Cluster expansion of a lattice gas on the rectangular lattice: how to share the energy among clusters

The infinite rectangular lattice consists of the integer points (x, y), with metric R² = x² + 2y². Each site has an occupation n = 0 or 1, and H = Σ V nᵢnⱼ + Σ W nᵢnⱼnₖ + Σ Y nᵢnⱼnₖnₗ − Σ μ nᵢ, counting each pair once, with couplings labelled by symmetry class. W₁ acts on every image of the right triangle (0,0), (1,0), (0,1) (4 per site). W₂ acts on every image of the straight row (0,0), (1,0), (2,0) (1 per site). W₃ acts on every image of the triangle (0,0), (1,0), (2,1) (4 per site). Y acts on every image of the rectangle (0,0), (1,0), (0,1), (1,1) (1 per site).

class | R² | example | pairs per site
1 | 1 | (0,0) to (1,0) | 1
2 | 2 | (0,0) to (0,1) | 1
5 | 6 | (0,0) to (2,1) | 2

Bound the ground-state energy per site, E₀, for (V₁, V₂, V₅, W₁, W₂, W₃, Y, μ) = (20, 2, 1, 1, 2, 1, −2, 45), (−10, −7, 10, 1, 4, 1, 5, 47) and (8, 7, 3, 4, 2, −2, −2, 56).

With spatial averages θ = ⟨n⟩, P = ⟨nᵢnⱼ⟩, T = ⟨nᵢnⱼnₖ⟩ and U = ⟨nᵢnⱼnₖnₗ⟩, the energy per site is E = V₁P₁ + V₂P₂ + 2V₅P₅ + 4W₁T₁ + W₂T₂ + 4W₃T₃ + YU − μθ. If a cluster's energy ε averages to E over its symmetry images, then E₀ ≥ min ε. Equal shares divide each coefficient by the number of such terms in the cluster. Optimized shares, from a linear program, move weight between terms that are congruent under the lattice's symmetries. Consistent marginals also allow differences of congruent products that are not in H, which average to zero too. Every bound is checked exactly on all states. The clusters need not be nested, and a site's letter also stands for its value.

sites | cluster | terms in θ, P₁, P₂, P₅, T₁, T₂, T₃, U | states up to symmetry
6 | a (0,0), b (1,0), c (2,0), d (0,1), e (1,1), f (2,1) | 6, 4, 3, 2, 8, 2, 4, 2 | 24
8 | a (−1,0), b (0,0), c (1,0), d (2,0), e (−1,1), f (0,1), g (1,1), k (2,1) | 8, 6, 4, 4, 12, 4, 8, 3 | 76
10 | a (−1,0), b (0,0), c (1,0), d (2,0), e (3,0), f (−1,1), g (0,1), k (1,1), l (2,1), m (3,1) | 10, 8, 5, 6, 16, 6, 12, 4 | 288
12 | a (−1,0), b (0,0), c (1,0), d (2,0), e (−1,1), f (0,1), g (1,1), k (2,1), l (−1,2), m (0,2), o (1,2), p (2,2) | 12, 9, 8, 8, 24, 6, 16, 6 | 1120

The 6-site cluster can be checked by hand. The table below lists its states up to symmetry, with their sums of the terms in θ, P₁, P₂, P₅, T₁, T₂, T₃, U, and their energies.
For (20, 2, 1, 1, 2, 1, −2, 45), equal shares for (θ, P₁, P₂, P₅, T₁, T₂, T₃, U) are (−15/2, 5, 2/3, 1, 1/2, 1, 1, −1), which gives ε₁ ≥ −80/3. Adding (25/12)(ad + cf) − (25/6)be, which averages to 0, gives ε₁′ ≥ −45/2.
For (−10, −7, 10, 1, 4, 1, 5, 47), equal shares are (−47/6, −5/2, −7/3, 10, 1/2, 2, 1, 5/2), which gives ε₂ ≥ −73/2. Adding −(27/8)(a + c + d + f) + (27/4)(b + e) + (5/12)(abd + ade + bcf + cef) − (5/12)(abe + bce + bde + bef), which averages to 0, gives ε₂′ ≥ −119/4.
For (8, 7, 3, 4, 2, −2, −2, 56), equal shares are (−28/3, 2, 7/3, 3, 2, 1, −2, −1), which gives ε₃ ≥ −31. Adding (3/4)(ad + cf) − (3/2)be, which averages to 0, gives ε₃′ ≥ −59/2.

abcdef | sums of its terms | 6ε₁ | 4ε₁′ | 6ε₂ | 24ε₂′ | 3ε₃ | 12ε₃′
000000 | 0, 0, 0, 0, 0, 0, 0, 0 | 0 | 0 | 0 | 0 | 0 | 0
000001 | 1, 0, 0, 0, 0, 0, 0, 0 | −45 | −30 | −47 | −269 | −28 | −112
000010 | 1, 0, 0, 0, 0, 0, 0, 0 | −45 | −30 | −47 | −26 | −28 | −112
000011 | 2, 1, 0, 0, 0, 0, 0, 0 | −60 | −40 | −109 | −355 | −50 | −200
000101 | 2, 0, 0, 0, 0, 0, 0, 0 | −90 | −60 | −94 | −538 | −56 | −224
000111 | 3, 2, 0, 0, 0, 1, 0, 0 | −69 | −46 | −159 | −636 | −69 | −276
001001 | 2, 0, 1, 0, 0, 0, 0, 0 | −86 | −49 | −108 | −594 | −49 | −187
001010 | 2, 0, 0, 0, 0, 0, 0, 0 | −90 | −60 | −94 | −295 | −56 | −224
001011 | 3, 1, 1, 0, 1, 0, 0, 0 | −98 | −57 | −167 | −658 | −65 | −251
001100 | 2, 0, 0, 1, 0, 0, 0, 0 | −84 | −56 | −34 | −298 | −47 | −188
001101 | 3, 0, 1, 1, 0, 0, 0, 0 | −125 | −75 | −95 | −623 | −68 | −263
001110 | 3, 1, 0, 1, 0, 0, 1, 0 | −93 | −62 | −90 | −360 | −75 | −300
001111 | 4, 2, 1, 1, 1, 1, 1, 0 | −95 | −55 | −151 | −675 | −81 | −315
010010 | 2, 0, 1, 0, 0, 0, 0, 0 | −86 | −74 | −108 | −108 | −49 | −214
010011 | 3, 1, 1, 0, 1, 0, 0, 0 | −98 | −82 | −167 | −435 | −65 | −278
010101 | 3, 0, 0, 0, 0, 0, 0, 0 | −135 | −90 | −141 | −564 | −84 | −336
010111 | 4, 2, 1, 0, 2, 1, 0, 0 | −104 | −86 | −214 | −714 | −78 | −330
011011 | 4, 2, 2, 0, 4, 0, 0, 1 | −106 | −79 | −219 | −714 | −65 | −269
011101 | 4, 1, 1, 1, 1, 0, 1, 0 | −131 | −79 | −148 | −663 | −90 | −351
011110 | 4, 2, 1, 1, 2, 0, 2, 0 | −92 | −78 | −154 | −474 | −84 | −354
011111 | 5, 3, 2, 1, 5, 1, 2, 1 | −94 | −71 | −194 | −705 | −81 | −333
101101 | 4, 0, 2, 2, 0, 0, 0, 0 | −160 | −90 | −96 | −708 | −80 | −302
101111 | 5, 2, 2, 2, 2, 1, 2, 0 | −121 | −64 | −143 | −714 | −93 | −354
111111 | 6, 4, 3, 2, 8, 2, 4, 2 | −78 | −52 | −162 | −648 | −81 | −324

For (20, 2, 1, 1, 2, 1, −2, 45), take particles only where x + y ≡ 0 mod 2 (2-site cell). Its moments (θ, P₁, P₂, P₅, T₁, T₂, T₃, U) are (1/2, 0, 0, 0, 0, 0, 0, 0), so E₀ ≤ −45/2. The table gives a lowest state of each cluster under equal shares, and its lower bounds. Gaps, in brackets, are relative to the ordering energy (a uniformly random configuration’s energy minus this one’s), −123/8 + 45/2 = 57/8. Consistent marginals gain nothing over optimized shares on these clusters.

sites | lowest state | equal | optimized
6 | 101101 | −80/3 (58%) | −45/2
8 | 10111011 | −287/12 (20%) | −45/2
10 | 1010110101 | −367/15 (28%) | −45/2
12 | 101110111011 | −287/12 (20%) | −45/2

So E₀ = −45/2. On 6 sites equal shares pick 101101, which, averaged over the cluster's symmetries, gives ⟨be⟩ = 0 but ⟨ad⟩ = 1, although these are congruent.

For (−10, −7, 10, 1, 4, 1, 5, 47), take vacancies only where 2x + y ≡ 0 mod 4 (4-site cell). Its moments are (3/4, 1/2, 1/2, 1/2, 1/4, 1/2, 1/4, 0), so E₀ ≤ −119/4. Gaps, in brackets, are relative to the ordering energy, −335/16 + 119/4 = 141/16. Consistent marginals gain nothing over optimized shares on these clusters.

sites | lowest state | equal | optimized
6 | 011011 | −73/2 (77%) | −119/4
8 | 10111011 | −185/6 (12%) | −119/4
10 | 1101111011 | −1111/30 (83%) | −119/4
12 | 111100001111 | −106/3 (63%) | −119/4

So E₀ = −119/4. On 6 sites equal shares pick 011011, which gives ⟨b⟩ = 1 but ⟨a⟩ = 1/2.

For (8, 7, 3, 4, 2, −2, −2, 56), take vacancies only where x + 2y ≡ 0 mod 4 (4-site cell). Its moments are (3/4, 1/2, 1/2, 3/4, 1/4, 1/4, 1/2, 0), so E₀ ≤ −59/2. Gaps, in brackets, are relative to the ordering energy, −173/8 + 59/2 = 63/8. Consistent marginals gain nothing over optimized shares on these clusters.

sites | lowest state | equal | optimized
6 | 101111 | −31 (19%) | −59/2
8 | 10111101 | −193/6 (34%) | −59/2
10 | 1010111011 | −476/15 (28%) | −59/2
12 | 111110011111 | −197/6 (42%) | −59/2

So E₀ = −59/2.

The linear programs for the two largest clusters took 0.1 s on 10 sites and 0.7 s on 12 sites.